Is there a gap in a qutrit chain with the moves 01 ↔ 10 and 02 ↔ 11?

Each site of an infinite chain has the states |0⟩, |1⟩, |2⟩, and H = Σhᵢ, where hᵢ acts on 2 consecutive sites as P₁ + P₂ + P₃, with orthogonal projectors on
P₁: |01⟩ − 2|10⟩
P₂: |02⟩ − |11⟩
P₃: |22⟩
Bound Δ, the infimum of the positive spectrum over all finite defects and domain walls between zero-energy states.

All bounds are rounded outwards (lower ones down, upper ones up). The percentage width comes from the printed bounds, as does the percentage after “at least”, which is rounded down.

The moves conserve the count N(1) + 2N(2). Up to period 3, the repeating patterns on which no term acts are 0 and 12.

Upper bounds. H maps a finite defect in such patterns only to other shapes and positions of it, and any positive level among these is at least Δ (z is the Bloch phase per step, tried at ±1). A search of hundreds of defects for low levels gave these examples:
- …000 1 000… only hops, in steps of 1. On it 5H = 5 − 2z − 2z⁻¹. At z = 1 this is 1/5.
- …1212 0 2121…, …2121 1 1212…, …2121 02 2121… and …1212 012 2121… form a closed class, which stays in place. On it 10H = [[5,−5,0,0], [−5,10,−5,0], [0,−5,23,−4], [0,0,−4,12]]. Here the lowest level is at most 0.1534, a root of 20x³ − 80x² + 77x − 10.
- …1212 0 1212… belongs to a closed class of 9 shapes, which stays in place. Here the lowest level is at most 0.0421876.

On 3 sites, h₁+h₂ splits the strings on which it acts into connected classes:
001 010 100: [[1,−2,0], [−2,5,−2], [0,−2,4]]/5, eigenvalues 0, 3/5, 7/5
002 011 020 101 110: [[5,−5,0,0,0], [−5,7,0,−4,0], [0,0,5,0,−5], [0,−4,0,10,−4], [0,0,−5,−4,13]]/10, characteristic polynomial x(50x⁴ − 200x³ + 267x² − 134x + 19), eigenvalues 0, 0.230, 0.740, 1.26, 1.77
012 021 102 111: [[2,0,−4,0], [0,5,0,−5], [−4,0,13,−5], [0,−5,−5,10]]/10, characteristic polynomial x(x − 1)(20x² − 40x + 7), eigenvalues 0, (10 − √65)/10, 1, (10 + √65)/10
022 112: [[3,−1], [−1,1]]/2, characteristic polynomial 2x² − 4x + 1, eigenvalues (2 − √2)/2, (2 + √2)/2
122 (and 2 more with this spectrum): 1
201 210 (and 1 more with this spectrum): [[1,−2], [−2,4]]/5, eigenvalues 0, 1
222: 2

Lower bounds. Let εₘ be the least nonzero level of m consecutive terms with open ends. Terms more than 1 apart commute, so their products are ≥ 0, and ‖h‖ ≤ 1. Squaring the block and adding its translates, as Knabe did, then gives Δ ≥ (mεₘ − 1)/(m − 1), which no length below makes positive. More flexibly, a semidefinite program makes Σᵢⱼhᵢhⱼ/(m − |i − j|) − γΣhᵢ/m + Y⊗1 − 1⊗Y ≥ 0 on the block, where Y acts on the excited states of m − 1 terms, within each class of strings that they connect. Over all translates Y cancels and only distant products are missing, so H² ≥ γH and Δ ≥ γ.
m | largest matrix | εₘ ≥ | in the class of | unknowns in Y | γ | seconds
2 | 5 | 0.1937 | 012 | 3 | fails (≈ −0.58) | 0.01
3 | 12 | 0.0278 | 0022 | 28 | fails (≈ −0.16) | 0.03
4 | 30 | 0.0278 | 20022 | 211 | 0.0210 | 0.2
5 | 76 | 0.0278 | 120022 | 1467 | 0.0421875 | 1
6 | 196 | 0.0278 | 2120022 | – | not run | 0.3

What mattered at m = 5. Each version of that inequality is limited by a worst block state (uncertified), whose products at distance 0, 1, … add up to about the best γ, in units of its energy. With Y = 0 it has ≈0, ≈0, 22, 54, 24% of its energy on successive terms, whereas Y forces equal shares.
version | % of its energy in the leading parts of h | products by distance | γ
Y = 0 | P₂: 51, P₁: 46, P₃: 3 | 1.000, −1.288, 0.103, ≈0, ≈0 | none
no products beyond distance 1 | P₁: 54, P₂: 45, the rest: 1 | 1.000, −1.136 | none
full | P₂: 73, P₁: 20, P₃: 7 | 1.0000, −1.0540, 0.0940, 0.0022, ≈0 | 0.0421875

So 0.0421875 ≤ Δ ≤ 0.0421876, a width of under 0.001% of the upper bound. The level ε₆ ≤ 0.0279, with ≈0, ≈0, ≈0, 22, 54, 24% of its energy on successive terms, lies at least 33% below Δ: the ends put it inside the bulk gap.